Building the Kantorovich potential of three dipoles on 11 sites of a kagome lattice

A finite lattice model has three dipoles, at most one per site. Along two unit vectors at 60°, the sites are A (2,0), B (3,0), C (2,1), D (0,2), E (1,2), F (2,2), G (3,2), H (0,3), J (2,3), K (0,4), L (1,4):

    A B
     C
  D E F G
   H   J
    K L

The dipolar pair energy 200/r³ is rounded to w = 200, 38, 25, 11, 7, 5, 4 at squared distances r² = 1, 3, 4, 7, 9, 12, 13. The mean occupations are ρ = A 0.1, B 0.15, C 0.2, D 0.1, E 0.15, F 0.35, G 0.65, H 0.1, J 0.8, K 0.15, L 0.25. A plan is a mixture of configurations (lists of occupied sites) with these means, and V is the least mean repulsion of any plan. No quantum state with these occupations has less.

The pair energies are
    B   C  D   E   F   G   H   J   K   L
A 200 200 25  38  25  11  11   7   5   4
B     200 11  25  38  25   7  11   4   5
C         38 200 200  38  25  25  11  11
D            200  25   7 200  11  25  11
E                200  25 200  38  38  25
F                    200  38 200  25  38
G                         11 200  11  25
H                             25 200  38
J                                 38 200
K                                    200

Given any potential u on the sites, call a configuration's repulsion minus its sum of u its net energy. If c is the lowest of the 165 net energies, averaging gives V ≥ c + Σ u_i ρ_i. Start from the potential of ρ less the one unit of charge nearest the site (its own first), rounded: u = A 17, B 27, C 54, D 22, E 62, F 258, G 186, H 38, J 232, K 39, L 82. The lowest is AFL, with c = 67 − 17 − 258 − 82 = −290, so V ≥ −290 + 455 = 165.

If every lowest configuration has at most k dipoles in a set S, but ρ(S) > k, raising u on S by δ gains δ(ρ(S) − k), until a fuller configuration ties. Each step scans many sets for an S with a large gain. It lists the configurations that are lowest, then one that ties with them soonest and its present net energy. A site written twice counts double, and is raised by 2δ.
1. S = CEGJ has ρ = 1.8 but gets none from AFL. DFJ has 1 there, at 236 − 22 − 258 − 232 = −276, so δ = 14. Now u = (17, 27, 68, 22, 76, 258, 200, 38, 246, 39, 82), c = −290, V ≥ 190.2.
2. S = GJ has ρ = 1.45 but gets at most 1 from AFL, DFJ. EGJ has 2 there, at 263 − 76 − 200 − 246 = −259, so δ = 31. Now u = (17, 27, 68, 22, 76, 258, 231, 38, 277, 39, 82), c = −321, V ≥ 204.15.
3. S = JL has ρ = 1.05 but gets 1 from DFJ, EGJ. CJL has 2 there, at 236 − 68 − 277 − 82 = −191, so δ = 130. Now u = (17, 27, 68, 22, 76, 258, 231, 38, 407, 39, 212), c = −451, V ≥ 210.65.
4. S = BCFGHK has ρ = 1.6 but gets 1 from CJL, DFJ, EGJ. BFJ has 2 there, at 249 − 27 − 258 − 407 = −443, so δ = 8. Now u = (17, 35, 76, 22, 76, 266, 239, 46, 407, 47, 212), c = −459, V ≥ 215.45.
5. S = ABDGKL has ρ = 1.4 but gets 1 from BFJ, CGJ, CJL, DFJ, EGJ. FGL has 2 there, at 263 − 266 − 239 − 212 = −454, so δ = 5. Now u = (22, 40, 76, 27, 76, 266, 244, 46, 407, 52, 217), c = −464, V ≥ 217.45.
6. S = ABGJKL has ρ = 2.1 but gets at most 2 from BFJ, CGJ, CJL, DFJ, EGJ, FGL. AGJ has 3 there, at 218 − 22 − 244 − 407 = −455, so δ = 9. Now u = (31, 49, 76, 27, 76, 266, 253, 46, 416, 61, 226), c = −482, V ≥ 218.35.
7. S = DH has ρ = 0.2 but gets none from AGJ, BFJ, BGJ, CGJ, CJL, EGJ, FGL. GHJ has 1 there, at 236 − 253 − 46 − 416 = −479, so δ = 3. Now u = (31, 49, 76, 30, 76, 266, 253, 49, 416, 61, 226), c = −482, V ≥ 218.95.
8. S = DK has ρ = 0.25 but gets none from AGJ, BFJ, BGJ, CGJ, CJL, EGJ, FGL, GHJ. DGJ has 1 there, at 218 − 30 − 253 − 416 = −481, so δ = 1. Now u = (31, 49, 76, 31, 76, 266, 253, 49, 416, 62, 226), c = −482, V ≥ 219.2.
9. S = ACDEFHK has ρ = 1.15 but gets at most 1 from AGJ, BFJ, BGJ, CGJ, CJL, DGJ, EGJ, FGL, GHJ, GJK. AFJ has 2 there, at 232 − 31 − 266 − 416 = −481, so δ = 1. Now u = (32, 49, 77, 32, 77, 267, 253, 50, 416, 63, 226), c = −483, V ≥ 219.35.
10. S = AABBCCDDEEFGHHKKL has ρ = 3.15 but gets 3 from AFJ, AGJ, BFJ, CGJ, CJL, DGJ, EGJ, FGL, FJK, GHJ, GJK. CGL has 4 there, at 74 − 77 − 253 − 226 = −482, so δ = 1. Now u = (34, 51, 79, 34, 79, 268, 254, 52, 416, 65, 227), c = −486, V ≥ 219.5.

The lowest configurations can now be mixed into ρ, and such a plan attains the bound:
probability | configuration | repulsion | sum of u
0.15 | BFJ | 38 + 11 + 200 = 249 | 735
0.15 | CGL | 38 + 11 + 25 = 74 | 560
0.15 | EGJ | 25 + 38 + 200 = 263 | 749
0.15 | FJK | 200 + 25 + 38 = 263 | 749
0.1 | AGJ | 11 + 7 + 200 = 218 | 704
0.1 | DGJ | 7 + 11 + 200 = 218 | 704
0.1 | GHJ | 11 + 200 + 25 = 236 | 722
0.05 | CJL | 25 + 11 + 200 = 236 | 722
0.05 | FGL | 200 + 38 + 25 = 263 | 749
Hence V = 0.15·249 + 0.15·74 + 0.15·263 + 0.15·263 + 0.1·218 + 0.1·218 + 0.1·236 + 0.05·236 + 0.05·263 = 219.5, which is 140.18 below the mean field, Σ_{i<j} w_ij ρ_i ρ_j ≈ 359.68. Relative to that 140.18, the gap was 39% initially, 11% after step 2, 1.5% after step 5, 0.21% after step 8 and 0.11% after step 9.

An error in the potential leaves the bound valid, at this price:
change | a lowest configuration | change in c | change in Σ u_i ρ_i | loss
u_J + 5 | AFJ | −5 | 4 | 1
u_J − 5 | CGL | 0 | −4 | 4
u_F + 5 | AFJ | −5 | 1.75 | 3.25
u_F − 5 | AGJ | 0 | −1.75 | 1.75
u_C + 5 | CGJ | −5 | 1 | 4
u_C − 5 | AFJ | 0 | −1 | 1
u_E + 5 | EGJ | −5 | 0.75 | 4.25
u_E − 5 | AFJ | 0 | −0.75 | 0.75